Young-diagram inequalities for the SU(3) asymmetric sawtooth chain

For each n ∈ ℤ, the sites aₙ and bₙ have three states (colours), P swaps two sites, and

H = Σₙ [4 P(aₙ, bₙ) + P(bₙ, aₙ₊₁) − 2 P(aₙ, aₙ₊₁)].

Bound the ground-state energy per cell, e, in exact rationals.

Bounds and percentage ranges are rounded outwards (lower ends down, upper ends up). The gap and percentages come from the printed bounds.

Averaged over n, let x = ⟨P(aₙ, bₙ)⟩, y = ⟨P(bₙ, aₙ₊₁)⟩ and z = ⟨P(aₙ, aₙ₊₁)⟩, so that e = 4x + y − 2z. A block here is two groups of sites, with one coupling inside each and one between them. The sum P(A) of all swaps in a group equals Σ(column − row) over the boxes of its Young diagram, which has at most three rows and is written by row lengths. The swaps across are P(A; B) = P(A ∪ B) − P(A) − P(B), and α⊗β → γ gives the diagrams of A, B and A ∪ B. A block's lowest level is a linear inequality on the means, and a linear program combines these.

Single bonds give x ≥ −1, y ≥ −1 and z ≤ 1, so e ≥ −4 − 1 − 2 = −7.

Blocks of three sites:
- 2P(a₁, a₂; b₁) − P(a₁, a₂) is least for [11]⊗[1] → [111], at 2(−3 + 1) − (−1) = −3, tied with [2]⊗[1] → [21], so 2x + 2y − z ≥ −3 (the last optimum had −5).
Then e = 3x + (1/2)(2x + 2y − z) − (3/2)z ≥ −3 − 3/2 − 3/2 = −6. An optimal point is x = −1, y = 0, z = 1. Such blocks of four, five or six gain nothing in x, y and z alone.

All two-group blocks of up to six among seven consecutive sites (ordered a₁, b₁, a₂, …), with 12 unknowns, stay at −6.

From above, take products of antisymmetrized blocks. A swap is −1 inside one, and between blocks its mean is the chance of equal colours. Periods of 1, 2, 3 and 4 cells were searched.
- Single sites, repeated every cell: give colour 1 to a₁ and colour 2 to b₁. Then x = 0, y = 0 and z = 1, so e ≤ −2.
- Pairs, repeated every cell: antisymmetrize a₁b₁ in colours {1, 2}. Then x = −1, y = 1/2 and z = 1/2, so e ≤ −9/2 = −4.5.
- Up to three sites: nothing lower was found.

Numerically, weighted clusters of 9 sites certify e ≥ −4.8925 (2 s), and a matrix-product state of bond dimension 32 certifies e ≤ −4.8854 (0.9 s). The gap between the rational bounds −6 and −9/2 is 1.50, about 25% of the best upper bound's depth below the infinite-temperature energy of 1. By the numerical bounds, the rational lower bound's own error is 73 to 75% of that gap.

The matrix-product state has x = −0.914, y = 0.226 and z = 0.728 (uncertified). Its excess over −6 is the sum of each inequality's slack times its multiplier:

inequality | slack | multiplier | product
x ≥ −1 | 0.086 | 3 | 0.258
2x + 2y − z ≥ −3 | 0.896 | 1/2 | 0.448
z ≤ 1 | 0.272 | 3/2 | 0.408

These products, from the rounded means, add up to 1.114.

With coupling J on the z bonds, e = 4x + y + Jz. Other blocks then matter too:
- P(a₁, b₁, b₂, a₃; a₂) is least for [22]⊗[1] → [221], at −2 − 0 = −2, tied with [31]⊗[1] → [311], so x + y + 2z ≥ −2.

J | optimal x, y, z | e ≥
−16 to −1/2 | −1, 0, 1 | −4 + J
−1/2 to 0 | −1, −3/5, −1/5 | −23/5 − (1/5)J